# A lower bound from sets of anticommuting Pauli strings: one C–H σ bond and one Si–C σ bond of dimethylsilane

Dimethylsilane (C₂H₈Si, SMILES C[SiH2]C, with its heavy atoms numbered from the left). Bond lengths in Å: Si–C3 1.90; C3–H9 1.09. We keep 4 electrons in 4 atom-centred combinations of RHF/cc-pVDZ orbitals, and freeze the other 30. They are 1 = sp(C3→H9), 2 = s(H9), 3 = sp(Si→C3), 4 = sp(C3→Si). Only the Coulomb integrals (pp|qq) and the larger exchange integrals (pq|pq) are kept, and the mean field of the others is included in h.

H = Σ h_pq E_pq + ½ Σ (pq|rs) (E_pq E_rs − δ_qr E_ps), where E_pq = a†_p↑ a_q↑ + a†_p↓ a_q↓. It is defined by these rounded integrals, in units of 10 millihartree, with h_pq = h_qp and (pq|rs) = (qp|rs) = (rs|pq). Any others are zero.
h11 = −190, h22 = −147, h33 = −116, h44 = −192, h12 = −40, h13 = −4, h14 = −7, h23 = −7, h24 = −3, h34 = −29
(11|11) = 78, (11|22) = 49, (11|33) = 31, (11|44) = 61, (22|22) = 80, (22|33) = 23, (22|44) = 36, (33|33) = 46, (33|44) = 39, (44|44) = 73
(14|14) = 6

Proved bounds are rounded outwards, and the gaps between them come from the printed numbers. Means, estimates and other approximate numbers below are rounded one at a time, so a list of them can miss its exact total in the last digit, and one that shows as zero may just be small. The bounds and gains that are used to compare choices come from unrounded coefficients, so a proof with rounded ones can differ from them. Choices that are combined are tuned again together, so their gains do not simply add.

The aim is to bound the lowest energy E with two up and two down electrons from below, mainly by using which terms of H anticommute.

## Pauli strings

Give each spin orbital a qubit, and write a string as its 4 up qubits, a dot and its 4 down qubits. The Jordan–Wigner mapping turns an occupation into (1 − Z)/2, and a hop a†_p a_q + a†_q a_p into (XZ…ZX + YZ…ZY)/2, running from p to q. With fixed numbers of up and down electrons, exchanging X and Y in a half that has an even number of each, as all of ours do, leaves a string's mean unchanged, and so does exchanging the two halves, in a ground state that is even or odd under reversing all spins. So we may add up the coefficients of such equivalent strings, and later use whichever of them is convenient. Then E is the mean, in that ground state, of
−339.75 + 13 ZIII·IIII − IZII·IIII + 22.5 IIIZ·IIII + 24.5 ZZII·IIII + 15.5 ZIZI·IIII + 27.5 ZIIZ·IIII + 19.5 ZIII·ZIII + 24.5 ZIII·IZII + 15.5 ZIII·IIZI + 30.5 ZIII·IIIZ + 11.5 IZZI·IIII + 18 IZIZ·IIII + 20 IZII·IZII + 11.5 IZII·IIZI + 18 IZII·IIIZ + 19.5 IIZZ·IIII + 11.5 IIZI·IIZI + 19.5 IIZI·IIIZ + 18.25 IIIZ·IIIZ − 80 XXII·IIII − 8 XZXI·IIII − 14 XZZX·IIII − 14 IXXI·IIII − 6 IXZX·IIII − 58 IIXX·IIII + 6 XZZX·XZZX

Each string P has P² = 1, so 1 ± P = (1 ± P)²/2 is a square. Bounding every string by itself gives E ≥ −339.75 − 527.75 = −867.5.

## A trial state

H is small enough to diagonalize numerically, so we use the ground state and its energy to choose a short trial state, allowing up to nine configurations and 36 determinants in all. For an upper bound, mix these configurations, where |20↑↓⟩ means a†_1↑ a†_1↓ a†_3↑ a†_4↓ acting on the vacuum, and so on:
φ1 = |↑↓↑↓⟩ − |↑↓↓↑⟩ − |↓↑↑↓⟩ + |↓↑↓↑⟩
φ2 = |20↑↓⟩ − |20↓↑⟩
φ3 = |02↑↓⟩ − |02↓↑⟩
φ4 = |↑↓02⟩ − |↓↑02⟩
φ5 = |2002⟩
φ6 = |0202⟩
φ7 = |↑↓20⟩ − |↓↑20⟩
φ8 = |2020⟩
φ9 = |0220⟩
The determinant |↑↓↑↓⟩ has the energy −190 − 147 − 116 − 192 + 49 + 31 + 61 + 23 + 36 + 39 = −406. By the Slater–Condon rules, the lower triangle of ⟨φi|H + 406|φj⟩ is
φ1: −12
φ2: −160, 26
φ3: −160, 0, 82
φ4: −116, 0, 0, −10
φ5: 0, −58, 0, −80, 25
φ6: 0, 0, −58, −80, 0, 25
φ7: −116, 0, 0, 0, 0, 0, 80
φ8: 0, −58, 0, 0, 0, 0, −80, 42
φ9: 0, 0, −58, 0, 0, 0, −80, 0, 98
Take ψ = 43 φ1 + 41 φ2 + 32 φ3 + 50 φ4 + 43 φ5 + 40 φ6 + 27 φ7 + 28 φ8 + 18 φ9. Then ⟨ψ|H + 406|ψ⟩ = −2898613 and ⟨ψ|ψ⟩ = 23821, so E ≤ −406 − 2898613/23821 ≤ −527.68.

## Using the numbers of electrons

A term c P wastes |c| + c ⟨P⟩, which we work out, like the later slacks and sums of squares, from unrounded means. In ψ, the strings with only Z waste about 287.7, because they can't all take their best signs at once, and the others waste 52.2. But the numbers of electrons are fixed, so
M↑ = ZIII·IIII + IZII·IIII + IIZI·IIII + IIIZ·IIII
is zero. So we can add ½ (M B + B M) for any B, which is the product M B without the pairs of strings that anticommute. Each string in B adds its coefficient to all its products with a single Z, so it can reduce several of them at once. We can also subtract a product (1 ± P)(1 ± P′) of commuting strings, which is a square, and wastes little if one factor nearly vanishes in ψ. We let B have a constant, each single Z and each hop with a nonzero (pq|rr), and allow every product in which P and P′ are single Z, or are ZZ that share a Z. We expect good multiples to cancel the strings whose signs are wrong for ψ, and to leave large ones with the right sign, as the next step will need those. To find the multiples, we don't use ψ, but look ahead, and tune them for a high bound together with sets of anticommuting strings of any size, with a small penalty on the products. We keep those multiples throughout, though others may suit single strings or pairs better. With multiples that were tuned numerically, together with anticommuting sets, adding
M↑ (−11.25 ZIII·IIII − 7.25 IZII·IIII − 4.25 IIZI·IIII − 10.75 IIIZ·IIII − 16.75 IIII·ZIII − 6 IIII·IZII − 5.5 IIII·IIZI − 13.75 IIII·IIIZ)
and subtracting
5.5(1 + ZIII·IIII)(1 + IIIZ·IIII) + 0.25(1 − IZII·IIII)(1 − IIII·IZII) + 0.25(1 − IZII·IIII)(1 + IIII·IIIZ) + 2.25(1 + IIIZ·IIII)(1 + IIII·IIIZ) + 1.75(1 + ZZII·IIII)(1 + ZIII·IZII) + 0.25(1 + IIZZ·IIII)(1 + IIZI·IIIZ)
leaves the constant −383.5 and these strings.

| string | coefficient | mean in ψ |
| --- | --- | --- |
| ZIII·IIII | 7.5 | −0.08 |
| IZII·IIII | −0.25 | 0.08 |
| IIIZ·IIII | 12.25 | −0.25 |
| ZZII·IIII | 4.25 | −1.00 |
| ZIII·ZIII | 2.75 | −0.16 |
| ZIII·IIZI | −6.75 | 0.01 |
| IZII·IZII | 12 | −0.16 |
| IZII·IIIZ | −1.5 | 0.01 |
| IIZZ·IIII | 4.25 | −1.00 |
| IIZI·IIZI | 6 | −0.08 |
| IIIZ·IIIZ | 2 | −0.08 |
| XXII·IIII | −80 | 0.98 |
| XZXI·IIII | −8 | 0.00 |
| XZZX·IIII | −14 | 0.00 |
| IXXI·IIII | −14 | 0.00 |
| IXZX·IIII | −6 | 0.00 |
| IIXX·IIII | −58 | 0.96 |
| XZZX·XZZX | 6 | 0.00 |

The products waste about 4.9. Now the strings with only Z waste about 44.2 and the others 52.2, and bounding each by itself gives E ≥ −383.5 − 245.5 = −629.

## Pairs of anticommuting strings

Two strings anticommute when the number of places at which they have different letters, neither of them I, is odd. If all the strings in A = Σ c P anticommute with each other, their cross terms cancel and A² = Σ c². So for any r ≥ √(Σ c²), r + A ≥ (r + A)²/2r ≥ 0, and the whole set costs r in place of Σ |c|. We take r to be that root, rounded up. A small term x that joins a large term z then adds only about x²/2z. So we expect a string whose mean is small to do best with a partner that is large and already has the right sign. A large string can be divided among several sets, and it is best divided in proportion to the sizes of its partners.

Searching numerically through the 61 inequivalent pairs for the best bound, and then dropping any that add little, gives these.

| set | r | slack in ψ |
| --- | --- | --- |
| 7.5 ZIII·IIII − 11.4 XXII·IIII | 13.65 | 1.84 |
| 2.75 ZIII·ZIII − 4.2 XXII·IIII | 5.03 | 0.47 |
| 12 IZII·IZII − 18.2 XXII·IIII | 21.8 | 2.01 |
| 4.25 IIZZ·IIII − 2.8 XZXI·IIII | 5.09 | 0.84 |
| −7.9 XXII·IIII − 5.2 XZXI·IIII | 9.46 | 1.72 |
| −21.3 XXII·IIII − 14 XZZX·IIII | 25.49 | 4.62 |
| 4.25 ZZII·IIII − 2.8 IXXI·IIII | 5.09 | 0.84 |
| −17 XXII·IIII − 11.2 IYYI·IIII | 20.36 | 3.70 |
| 12.25 IIIZ·IIII − 18.3 IIXX·IIII | 22.03 | 1.51 |
| 2 IIIZ·IIIZ − 3 IIXX·IIII | 3.61 | 0.59 |
| −6 IXZX·IIII − 8.9 IIXX·IIII | 10.74 | 2.23 |
| 6 IIZI·IIZI − 8.9 IIYY·IIII | 10.74 | 1.78 |
| −6.75 ZIII·IIZI − 10 IIII·IIYY | 12.07 | 2.45 |
| −8.9 IIXX·IIII + 6 XZZX·XZZX | 10.74 | 2.23 |

That leaves, outside any set,
−0.25 IZII·IIII − 1.5 IZII·IIIZ
whose sizes add up to 1.75, with a slack of about 1.72 in ψ.
Hence E ≥ −383.5 − 13.65 − 5.03 − 21.8 − 5.09 − 9.46 − 25.49 − 5.09 − 20.36 − 22.03 − 3.61 − 10.74 − 10.74 − 12.07 − 10.74 − 1.75 = −561.15.

## Larger sets

The same square shows that the means of anticommuting strings obey the uncertainty relation Σ ⟨P⟩² ≤ 1. The bound above, with its best shares, would be reached if each string had the mean −c/r of its set, or ±1 outside any set. A larger set can help only if those means break the relation. Repeat the numerical search, with sets of any size. Its result includes eight larger sets. The table has the three with the largest r, and for comparison four random sets, cut to their three largest strings. The last column is what each would add alone to the pairs' bound (computed, not proved).

| source | strings | means that reach the bound | their sum of squares | the same sum in ψ | gain |
| --- | --- | --- | --- | --- | --- |
| the search | IZII·IZII, XXII·IIII, IYYI·IIII, IYZY·IIII | −0.55, 0.84, 0.55, 0.56 | 1.61 | 0.99 | 6.3 |
| the search | IIIZ·IIII, IXZX·IIII, IIXX·IIII, XZZX·XZZX | −0.56, 0.56, 0.83, −0.56 | 1.62 | 0.98 | 4.8 |
| the search | ZIII·IIII, XXII·IIII, XZXI·IIII, XZZX·IIII | −0.55, 0.84, 0.55, 0.55 | 1.60 | 0.97 | 5.5 |
| random | ZIII·IIII, XXII·IIII, XZXI·IIII | −0.55, 0.84, 0.55 | 1.30 | 0.97 | 2.1 |
| random | ZZII·IIII, XZXI·IIII, IXXI·IIII | −0.84, 0.55, 0.55 | 1.30 | 1.00 | 0.8 |
| random | IIZZ·IIII, IXXI·IIII, IXZX·IIII | −0.84, 0.55, 0.56 | 1.31 | 1.00 | 0.8 |
| random | XXII·IIII, XZXI·IIII, XZZX·IIII | 0.84, 0.55, 0.55 | 1.30 | 0.96 | 2.6 |

In full, that search gives these sets.

| set | r | slack in ψ |
| --- | --- | --- |
| 7.5 ZIII·IIII − 20.8 XXII·IIII − 2.6 XZXI·IIII − 5.5 XZZX·IIII | 22.94 | 1.92 |
| 2.75 ZIII·ZIII − 7.6 XXII·IIII − 0.9 XZXI·IIII − 2 XZZX·IIII | 8.38 | 0.48 |
| −6.75 ZIII·IIZI − 18.7 XXII·IIII − 2.3 XZXI·IIII − 5 XZZX·IIII | 20.63 | 2.25 |
| 12 IZII·IZII − 32.9 XXII·IIII − 9 IYYI·IIII − 2.7 IYZY·IIII | 36.26 | 2.07 |
| 2 IIIZ·IIIZ − 1.5 XZZX·IIII − 0.5 IXZX·IIII − 5.7 IIXX·IIII | 6.25 | 0.65 |
| 6 IIZI·IIZI − 2.2 XZXI·IIII − 5 IXXI·IIII − 18.1 IIYY·IIII | 19.84 | 2.08 |
| 12.25 IIIZ·IIII − 2.5 IXZX·IIII − 30.5 IIXX·IIII + 5.3 XZZX·XZZX | 33.39 | 1.20 |
| −1.5 IZII·IIIZ − 0.3 IIII·IXZX − 3.7 IIII·IIXX + 0.7 XZZX·XZZX | 4.07 | 0.52 |

That leaves, outside any set,
−0.25 IZII·IIII + 4.25 ZZII·IIII + 4.25 IIZZ·IIII
whose sizes add up to 8.75, with a slack of about 0.23 in ψ.
Hence E ≥ −383.5 − 22.94 − 8.38 − 20.63 − 36.26 − 6.25 − 19.84 − 33.39 − 4.07 − 8.75 = −544.01.

## Result

So −544.01 ≤ E ≤ −527.68 is proved for this Hamiltonian. The window is 16.33 wide (about 163 millihartree). Diagonalizing in floating point gives E ≈ −527.87, which isn't part of the proof.

# The same method for one C–H σ bond and one Si–C σ bond of dimethylsilane with its Si–C3 bond stretched to 2.50 Å

Dimethylsilane (C₂H₈Si, SMILES C[SiH2]C, with its heavy atoms numbered from the left), with its Si–C3 bond stretched from 1.90 to 2.50 Å. Bond lengths in Å: C3–H9 1.09. We keep 4 electrons in 4 atom-centred combinations of RHF/cc-pVDZ orbitals, and freeze the other 30. They are 1 = sp(C3→H9), 2 = s(H9), 3 = sp(Si→C3), 4 = sp(C3→Si). Only the Coulomb integrals (pp|qq) and the larger exchange integrals (pq|pq) are kept, and the mean field of the others is included in h.

H = Σ h_pq E_pq + ½ Σ (pq|rs) (E_pq E_rs − δ_qr E_ps), where E_pq = a†_p↑ a_q↑ + a†_p↓ a_q↓. It is defined by these rounded integrals, in units of 10 millihartree, with h_pq = h_qp and (pq|rs) = (qp|rs) = (rs|pq). Any others are zero.
h11 = −180, h22 = −142, h33 = −106, h44 = −172, h12 = −40, h13 = −2, h14 = −6, h23 = −4, h24 = −2, h34 = −15
(11|11) = 79, (11|22) = 50, (11|33) = 26, (11|44) = 58, (22|22) = 80, (22|33) = 20, (22|44) = 35, (33|33) = 45, (33|44) = 31, (44|44) = 65
(14|14) = 6

The aim is to bound the lowest energy E with two up and two down electrons from below, mainly by using which terms of H anticommute.

## Pauli strings

Give each spin orbital a qubit, and write a string as its 4 up qubits, a dot and its 4 down qubits. With fixed numbers of up and down electrons, exchanging X and Y in a half that has an even number of each, as all of ours do, leaves a string's mean unchanged, and so does exchanging the two halves, in a ground state that is even or odd under reversing all spins. So we may add up the coefficients of such equivalent strings, and later use whichever of them is convenient. Then E is the mean, in that ground state, of
−315.75 + 9.5 ZIII·IIII − 3 IZII·IIII + 6.5 IIZI·IIII + 18.5 IIIZ·IIII + 25 ZZII·IIII + 13 ZIZI·IIII + 26 ZIIZ·IIII + 19.75 ZIII·ZIII + 25 ZIII·IZII + 13 ZIII·IIZI + 29 ZIII·IIIZ + 10 IZZI·IIII + 17.5 IZIZ·IIII + 20 IZII·IZII + 10 IZII·IIZI + 17.5 IZII·IIIZ + 15.5 IIZZ·IIII + 11.25 IIZI·IIZI + 15.5 IIZI·IIIZ + 16.25 IIIZ·IIIZ − 80 XXII·IIII − 4 XZXI·IIII − 12 XZZX·IIII − 8 IXXI·IIII − 4 IXZX·IIII − 30 IIXX·IIII + 6 XZZX·XZZX

Bounding every string by itself gives E ≥ −315.75 − 465.75 = −781.5.

## A trial state

H is small enough to diagonalize numerically, so we use the ground state and its energy to choose a short trial state, allowing up to nine configurations and 36 determinants in all. For an upper bound, mix these configurations, where |20↑↓⟩ means a†_1↑ a†_1↓ a†_3↑ a†_4↓ acting on the vacuum, and so on:
φ1 = |↑↓↑↓⟩ − |↑↓↓↑⟩ − |↓↑↑↓⟩ + |↓↑↓↑⟩
φ2 = |20↑↓⟩ − |20↓↑⟩
φ3 = |02↑↓⟩ − |02↓↑⟩
φ4 = |↑↓02⟩ − |↓↑02⟩
φ5 = |2002⟩
φ6 = |0202⟩
φ7 = |↑↓20⟩ − |↓↑20⟩
φ8 = |2020⟩
φ9 = |0220⟩
The determinant |↑↓↑↓⟩ has the energy −180 − 142 − 106 − 172 + 50 + 26 + 58 + 20 + 35 + 31 = −380. By the Slater–Condon rules, the lower triangle of ⟨φi|H + 380|φj⟩ is
φ1: −12
φ2: −160, 28
φ3: −160, 0, 78
φ4: −60, 0, 0, 18
φ5: 0, −30, 0, −80, 40
φ6: 0, 0, −30, −80, 0, 37
φ7: −60, 0, 0, 0, 0, 0, 66
φ8: 0, −30, 0, 0, 0, 0, −80, 36
φ9: 0, 0, −30, 0, 0, 0, −80, 0, 89
Take ψ = 20 φ1 + 19 φ2 + 15 φ3 + 18 φ4 + 15 φ5 + 14 φ6 + 11 φ7 + 11 φ8 + 7 φ9. Then ⟨ψ|H + 380|ψ⟩ = −389295 and ⟨ψ|ψ⟩ = 4253, so E ≤ −380 − 389295/4253 ≤ −471.53.

## Using the numbers of electrons

A term c P wastes |c| + c ⟨P⟩, which we work out, like the later slacks and sums of squares, from unrounded means. In ψ, the strings with only Z waste about 272.0, because they can't all take their best signs at once, and the others waste 38.0. But the numbers of electrons are fixed, so
M↑ = ZIII·IIII + IZII·IIII + IIZI·IIII + IIIZ·IIII
is zero. So we can add ½ (M B + B M) for any B, which is the product M B without the pairs of strings that anticommute. With multiples that were tuned numerically, together with anticommuting sets, adding
M↑ (−6.5 − 14 ZIII·IIII − 8 IZII·IIII − 2 IIZI·IIII − 12 IIIZ·IIII − 18.25 IIII·ZIII − 6.75 IIII·IZII − 3.25 IIII·IIZI − 10.75 IIII·IIIZ)
and subtracting
4.25(1 − IZII·IIII)(1 − IIII·IZII) + 4(1 + IIIZ·IIII)(1 + IIII·IIIZ) + 1.5(1 + IIZZ·IIII)(1 + IIZI·IIZI)
leaves the constant −361.5 and these strings.

| string | coefficient | mean in ψ |
| --- | --- | --- |
| ZIII·IIII | 3 | −0.09 |
| IZII·IIII | −1 | 0.09 |
| IIIZ·IIII | 4 | −0.15 |
| ZZII·IIII | 3 | −1.00 |
| ZIZI·IIII | −3 | 0.01 |
| ZIII·ZIII | 1.5 | −0.17 |
| ZIII·IIZI | −8.5 | 0.01 |
| IZIZ·IIII | −2.5 | 0.01 |
| IZII·IZII | 9 | −0.17 |
| IIZI·IIZI | 6.5 | −0.30 |
| IIIZ·IIIZ | 1.5 | −0.30 |
| XXII·IIII | −80 | 0.98 |
| XZXI·IIII | −4 | 0.00 |
| XZZX·IIII | −12 | 0.00 |
| IXXI·IIII | −8 | 0.00 |
| IXZX·IIII | −4 | 0.00 |
| IIXX·IIII | −30 | 0.93 |
| XZZX·XZZX | 6 | 0.00 |

The products waste about 4.3. Now the strings with only Z waste about 35.2 and the others 38.0, and bounding each by itself gives E ≥ −361.5 − 187.5 = −549.

## Pairs of anticommuting strings

Searching numerically through the 60 inequivalent pairs for the best bound, and then dropping any that add little, gives these.

| set | r | slack in ψ |
| --- | --- | --- |
| 3 ZIII·IIII − 4.7 XXII·IIII | 5.58 | 0.72 |
| −3 ZIZI·IIII − 4.7 XXII·IIII | 5.58 | 0.95 |
| 1.5 ZIII·ZIII − 2.4 XXII·IIII | 2.84 | 0.24 |
| −8.5 ZIII·IIZI − 13.5 XXII·IIII | 15.96 | 2.67 |
| −2.5 IZIZ·IIII − 4 XXII·IIII | 4.72 | 0.78 |
| 9 IZII·IZII − 14.2 XXII·IIII | 16.82 | 1.39 |
| 3 ZZII·IIII − 4 XZXI·IIII | 5 | 2.00 |
| −14.3 XXII·IIII − 9 XZZX·IIII | 16.9 | 2.91 |
| −12.7 XXII·IIII − 8 IYYI·IIII | 15.01 | 2.59 |
| 4 IIIZ·IIII − 6.3 IIXX·IIII | 7.47 | 1.02 |
| 1.5 IIIZ·IIIZ − 2.4 IIXX·IIII | 2.84 | 0.16 |
| −3 XZZX·IIII − 4.7 IIXX·IIII | 5.58 | 1.23 |
| −4 IXZX·IIII − 6.3 IIXX·IIII | 7.47 | 1.64 |
| 6.5 IIZI·IIZI − 10.3 IIYY·IIII | 12.18 | 0.67 |
| −9.5 XXII·IIII + 6 XZZX·XZZX | 11.24 | 1.95 |

That leaves, outside any set,
−IZII·IIII
whose sizes add up to 1, with a slack of about 0.91 in ψ.
Hence E ≥ −361.5 − 5.58 − 5.58 − 2.84 − 15.96 − 4.72 − 16.82 − 5 − 16.9 − 15.01 − 7.47 − 2.84 − 5.58 − 7.47 − 12.18 − 11.24 − 1 = −497.69.

## Larger sets

Repeat the numerical search, with sets of any size. Its result includes nine larger sets. The table has the three with the largest r, and for comparison four random sets, cut to their three largest strings. The last column is what each would add alone to the pairs' bound (computed, not proved).

| source | strings | means that reach the bound | their sum of squares | the same sum in ψ | gain |
| --- | --- | --- | --- | --- | --- |
| the search | ZIII·IIZI, XXII·IIII, XZXI·IIII, XZZX·IIII | 0.53, 0.85, 0.80, 0.53 | 1.93 | 0.96 | 4.7 |
| the search | IZII·IZII, XXII·IIII, IYYI·IIII, IYZY·IIII | −0.53, 0.85, 0.53, 0.53 | 1.57 | 0.99 | 4.2 |
| the search | IIZI·IIZI, XZXI·IIII, IXXI·IIII, IIYY·IIII | −0.53, 0.80, 0.53, 0.85 | 1.93 | 0.95 | 3.8 |
| random | IIIZ·IIII, IIXX·IIII, XZZX·XZZX | −0.53, 0.85, −0.53 | 1.29 | 0.88 | 1.5 |
| random | ZZII·IIII, XZXI·IIII, IXXI·IIII | −0.60, 0.80, 0.53 | 1.29 | 1.00 | 0.7 |
| random | IZIZ·IIII, XXII·IIII, XZZX·IIII | 0.53, 0.85, 0.53 | 1.29 | 0.96 | 1.2 |
| random | XXII·IIII, XZXI·IIII, XZZX·IIII | 0.85, 0.80, 0.53 | 1.64 | 0.96 | 1.6 |

In full, that search gives these sets.

| set | r | slack in ψ |
| --- | --- | --- |
| 1.5 ZIII·ZIII − 4.6 XXII·IIII − 0.3 XZXI·IIII − 1.2 XZZX·IIII | 5 | 0.24 |
| −8.5 ZIII·IIZI − 26 XXII·IIII − 2 XZXI·IIII − 6.8 XZZX·IIII | 28.26 | 2.74 |
| 9 IZII·IZII − 24.8 XXII·IIII − 4.9 IYYI·IIII − 2.5 IYZY·IIII | 26.95 | 1.15 |
| 4 IIIZ·IIII − 2.9 XZZX·IIII − 1.1 IXZX·IIII − 10.6 IIXX·IIII | 11.75 | 1.32 |
| 1.5 IIIZ·IIIZ − 1.1 XZZX·IIII − 0.4 IXZX·IIII − 4 IIXX·IIII | 4.43 | 0.27 |
| 6.5 IIZI·IIZI − 1.1 XZXI·IIII − 3.1 IXXI·IIII − 15.4 IIYY·IIII | 17.04 | 0.81 |
| −3 ZIZI·IIII − 8.6 XXII·IIII + 2.1 XZZX·XZZX | 9.35 | 0.91 |
| −2.5 IZIZ·IIII − 7.2 XXII·IIII + 1.8 XZZX·XZZX | 7.84 | 0.77 |
| 3 ZIII·IIII − 8.8 XXII·IIII − 0.6 XZXI·IIII + 2.1 XZZX·XZZX | 9.56 | 0.69 |

That leaves, outside any set,
−IZII·IIII + 3 ZZII·IIII
whose sizes add up to 4, with a slack of about 0.91 in ψ.
Hence E ≥ −361.5 − 5 − 28.26 − 26.95 − 11.75 − 4.43 − 17.04 − 9.35 − 7.84 − 9.56 − 4 = −485.68.

## Result

So −485.68 ≤ E ≤ −471.53 is proved for this Hamiltonian. The window is 14.15 wide (about 142 millihartree). Diagonalizing in floating point gives E ≈ −471.76, which isn't part of the proof.

# The same method for one C–H σ bond and one Si–C σ bond of dimethylsilane with its Si–C3 bond stretched to 4.15 Å

Dimethylsilane (C₂H₈Si, SMILES C[SiH2]C, with its heavy atoms numbered from the left), with its Si–C3 bond stretched from 1.90 to 4.15 Å. Bond lengths in Å: C3–H9 1.09. We keep 4 electrons in 4 atom-centred combinations of RHF/cc-pVDZ orbitals, and freeze the other 30. They are 1 = sp(C3→H9), 2 = s(H9), 3 = sp(Si→C3), 4 = sp(C3→Si). Only the Coulomb integrals (pp|qq) and the larger exchange integrals (pq|pq) are kept, and the mean field of the others is included in h. Off-diagonal elements of h that are smaller than 20 millihartree are dropped.

H = Σ h_pq E_pq + ½ Σ (pq|rs) (E_pq E_rs − δ_qr E_ps), where E_pq = a†_p↑ a_q↑ + a†_p↓ a_q↓. It is defined by these rounded integrals, in units of 10 millihartree, with h_pq = h_qp and (pq|rs) = (qp|rs) = (rs|pq). Any others are zero.
h11 = −167, h22 = −134, h33 = −78, h44 = −148, h12 = −40, h14 = −5, h34 = −4
(11|11) = 80, (11|22) = 50, (11|33) = 15, (11|44) = 54, (22|22) = 80, (22|33) = 13, (22|44) = 34, (33|33) = 39, (33|44) = 18, (44|44) = 55
(14|14) = 5

The aim is to bound the lowest energy E with two up and two down electrons from below, mainly by using which terms of H anticommute.

## Pauli strings

Give each spin orbital a qubit, and write a string as its 4 up qubits, a dot and its 4 down qubits. With fixed numbers of up and down electrons, exchanging X and Y in a half that has an even number of each, as all of ours do, leaves a string's mean unchanged, and so does exchanging the two halves, in a ground state that is even or odd under reversing all spins. So we may add up the coefficients of such equivalent strings, and later use whichever of them is convenient. Then E is the mean, in that ground state, of
−282 + 10.5 ZIII·IIII − 3 IZII·IIII + 12.5 IIZI·IIII + 17 IIIZ·IIII + 25 ZZII·IIII + 7.5 ZIZI·IIII + 24.5 ZIIZ·IIII + 20 ZIII·ZIII + 25 ZIII·IZII + 7.5 ZIII·IIZI + 27 ZIII·IIIZ + 6.5 IZZI·IIII + 17 IZIZ·IIII + 20 IZII·IZII + 6.5 IZII·IIZI + 17 IZII·IIIZ + 9 IIZZ·IIII + 9.75 IIZI·IIZI + 9 IIZI·IIIZ + 13.75 IIIZ·IIIZ − 80 XXII·IIII − 10 XZZX·IIII − 8 IIXX·IIII + 5 XZZX·XZZX

Bounding every string by itself gives E ≥ −282 − 391 = −673.

## A trial state

H is small enough to diagonalize numerically, so we use the ground state and its energy to choose a short trial state, allowing up to nine configurations and 36 determinants in all. For an upper bound, mix these configurations, where |20↑↓⟩ means a†_1↑ a†_1↓ a†_3↑ a†_4↓ acting on the vacuum, and so on:
φ1 = |↑↓↑↓⟩ − |↑↓↓↑⟩ − |↓↑↑↓⟩ + |↓↑↓↑⟩
φ2 = |20↑↓⟩ − |20↓↑⟩
φ3 = |02↑↓⟩ − |02↓↑⟩
φ4 = |↑↓02⟩ − |↓↑02⟩
φ5 = |2002⟩
φ6 = |0202⟩
φ7 = |↑↓20⟩ − |↓↑20⟩
φ8 = |2020⟩
φ9 = |0220⟩
The determinant |↑↓↑↓⟩ has the energy −167 − 134 − 78 − 148 + 50 + 15 + 54 + 13 + 34 + 18 = −343. By the Slater–Condon rules, the lower triangle of ⟨φi|H + 343|φj⟩ is
φ1: −10
φ2: −160, 28
φ3: −160, 0, 82
φ4: −16, 0, 0, 44
φ5: 0, −8, 0, −80, 54
φ6: 0, 0, −8, −80, 0, 50
φ7: −16, 0, 0, 0, 0, 0, 62
φ8: 0, −8, 0, 0, 0, 0, −80, 32
φ9: 0, 0, −8, 0, 0, 0, −80, 0, 90
Take ψ = 20 φ1 + 19 φ2 + 14 φ3 + 6 φ4 + 5 φ5 + 5 φ6 + 5 φ7 + 5 φ8 + 3 φ9. Then ⟨ψ|H + 343|ψ⟩ = −209548 and ⟨ψ|ψ⟩ = 2920, so E ≤ −343 − 209548/2920 ≤ −414.76.

## Using the numbers of electrons

A term c P wastes |c| + c ⟨P⟩, which we work out, like the later slacks and sums of squares, from unrounded means. In ψ, the strings with only Z waste about 237.1, because they can't all take their best signs at once, and the others waste 21.1. But the numbers of electrons are fixed, so
M↑ = ZIII·IIII + IZII·IIII + IIZI·IIII + IIIZ·IIII
is zero. So we can add ½ (M B + B M) for any B, which is the product M B without the pairs of strings that anticommute. With multiples that were tuned numerically, together with anticommuting sets, adding
M↑ (−11.25 − 15.25 ZIII·IIII − 8 IZII·IIII + 1.5 IIZI·IIII − 9.25 IIIZ·IIII − 15.25 IIII·ZIII − 9 IIII·IZII + 2.5 IIII·IIZI − 11.5 IIII·IIIZ)
and subtracting
(1 − ZIII·IIII)(1 − IZII·IIII) + 4(1 − IZII·IIII)(1 − IIII·IZII) + 1.25(1 + IIZI·IIII)(1 + IIIZ·IIII) + 2.25(1 + IIIZ·IIII)(1 + IIII·IIIZ) + 0.75(1 + ZZII·IIII)(1 + ZIII·IZII) + 5.25(1 − ZIZI·IIII)(1 − ZIII·IIZI)
leaves the constant −327.5 and these strings.

| string | coefficient | mean in ψ |
| --- | --- | --- |
| ZIII·IIII | 0.25 | −0.12 |
| IZII·IIII | −5.25 | 0.12 |
| ZIZI·IIII | −1 | 0.01 |
| ZIII·ZIII | 4.75 | −0.18 |
| ZIII·IIIZ | 0.25 | −0.01 |
| IZIZ·IIII | −0.25 | 0.01 |
| IZII·IZII | 6.25 | −0.18 |
| IZII·IIIZ | −3.5 | 0.01 |
| IIZI·IIZI | 7 | −0.86 |
| XXII·IIII | −80 | 0.97 |
| XZZX·IIII | −10 | 0.00 |
| IIXX·IIII | −8 | 0.51 |
| XZZX·XZZX | 5 | 0.00 |

The products waste about 3.3. Now the strings with only Z waste about 19.8 and the others 21.1, and bounding each by itself gives E ≥ −327.5 − 131.5 = −459.

## Pairs of anticommuting strings

Searching numerically through the 27 inequivalent pairs for the best bound, and then dropping any that add little, gives these.

| set | r | slack in ψ |
| --- | --- | --- |
| −5.25 IZII·IIII − 11.7 XXII·IIII | 12.83 | 0.83 |
| −ZIZI·IIII − 2.2 XXII·IIII | 2.42 | 0.27 |
| 4.75 ZIII·ZIII − 10.6 XXII·IIII | 11.62 | 0.46 |
| 6.25 IZII·IZII − 14 XXII·IIII | 15.34 | 0.60 |
| −3.5 IZII·IIIZ − 7.8 XXII·IIII | 8.55 | 0.94 |
| −22.5 XXII·IIII − 10 XZZX·IIII | 24.63 | 2.75 |
| 7 IIZI·IIZI − 8 IIXX·IIII | 10.64 | 0.56 |
| −11.2 XXII·IIII + 5 XZZX·XZZX | 12.27 | 1.38 |

That leaves, outside any set,
0.25 ZIII·IIII + 0.25 ZIII·IIIZ − 0.25 IZIZ·IIII
whose sizes add up to 0.75, with a slack of about 0.72 in ψ.
Hence E ≥ −327.5 − 12.83 − 2.42 − 11.62 − 15.34 − 8.55 − 24.63 − 10.64 − 12.27 − 0.75 = −426.55.

## Larger sets

Repeat the numerical search, with sets of any size. Its result includes four larger sets. The table has the three with the largest r, and for comparison four random sets, cut to their three largest strings. The last column is what each would add alone to the pairs' bound (computed, not proved).

| source | strings | means that reach the bound | their sum of squares | the same sum in ψ | gain |
| --- | --- | --- | --- | --- | --- |
| the search | ZIII·ZIII, XXII·IIII, XZZX·IIII | −0.41, 0.91, 0.41 | 1.17 | 0.98 | 1.4 |
| the search | IZII·IIIZ, XXII·IIII, XZZX·XZZX | 0.41, 0.91, −0.41 | 1.17 | 0.95 | 1.0 |
| the search | ZIZI·IIII, XXII·IIII, XZZX·IIII | 0.41, 0.91, 0.41 | 1.17 | 0.95 | 0.4 |
| random | ZIII·IIII, XXII·IIII, XZZX·IIII | −1.00, 0.91, 0.41 | 2.00 | 0.96 | 0.2 |
| random | ZIII·IIIZ, XXII·IIII, XZZX·IIII | −1.00, 0.91, 0.41 | 2.00 | 0.95 | 0.2 |
| random | IZIZ·IIII, XXII·IIII, XZZX·IIII | 1.00, 0.91, 0.41 | 2.00 | 0.95 | 0.2 |
| random | IZIZ·IIII, XXII·IIII, XZZX·XZZX | 1.00, 0.91, −0.41 | 2.00 | 0.95 | 0.2 |

In full, that search gives these sets.

| set | r | slack in ψ |
| --- | --- | --- |
| −5.25 IZII·IIII − 14.4 XXII·IIII | 15.33 | 0.70 |
| 6.25 IZII·IZII − 17.1 XXII·IIII | 18.21 | 0.46 |
| −ZIZI·IIII − 5.3 XXII·IIII − 1.7 XZZX·IIII | 5.66 | 0.50 |
| 4.75 ZIII·ZIII − 25.2 XXII·IIII − 7.9 XZZX·IIII | 26.84 | 1.48 |
| −0.25 IZIZ·IIII − 1.3 XXII·IIII − 0.4 XZZX·IIII | 1.39 | 0.12 |
| 7 IIZI·IIZI − 8 IIXX·IIII | 10.64 | 0.56 |
| −3.5 IZII·IIIZ − 16.7 XXII·IIII + 5 XZZX·XZZX | 17.79 | 1.53 |

That leaves, outside any set,
0.25 ZIII·IIII + 0.25 ZIII·IIIZ
whose sizes add up to 0.5, with a slack of about 0.47 in ψ.
Hence E ≥ −327.5 − 15.33 − 18.21 − 5.66 − 26.84 − 1.39 − 10.64 − 17.79 − 0.5 = −423.86.

## Result

So −423.86 ≤ E ≤ −414.76 is proved for this Hamiltonian. The window is 9.10 wide (about 91 millihartree). Diagonalizing in floating point gives E ≈ −415.37, which isn't part of the proof.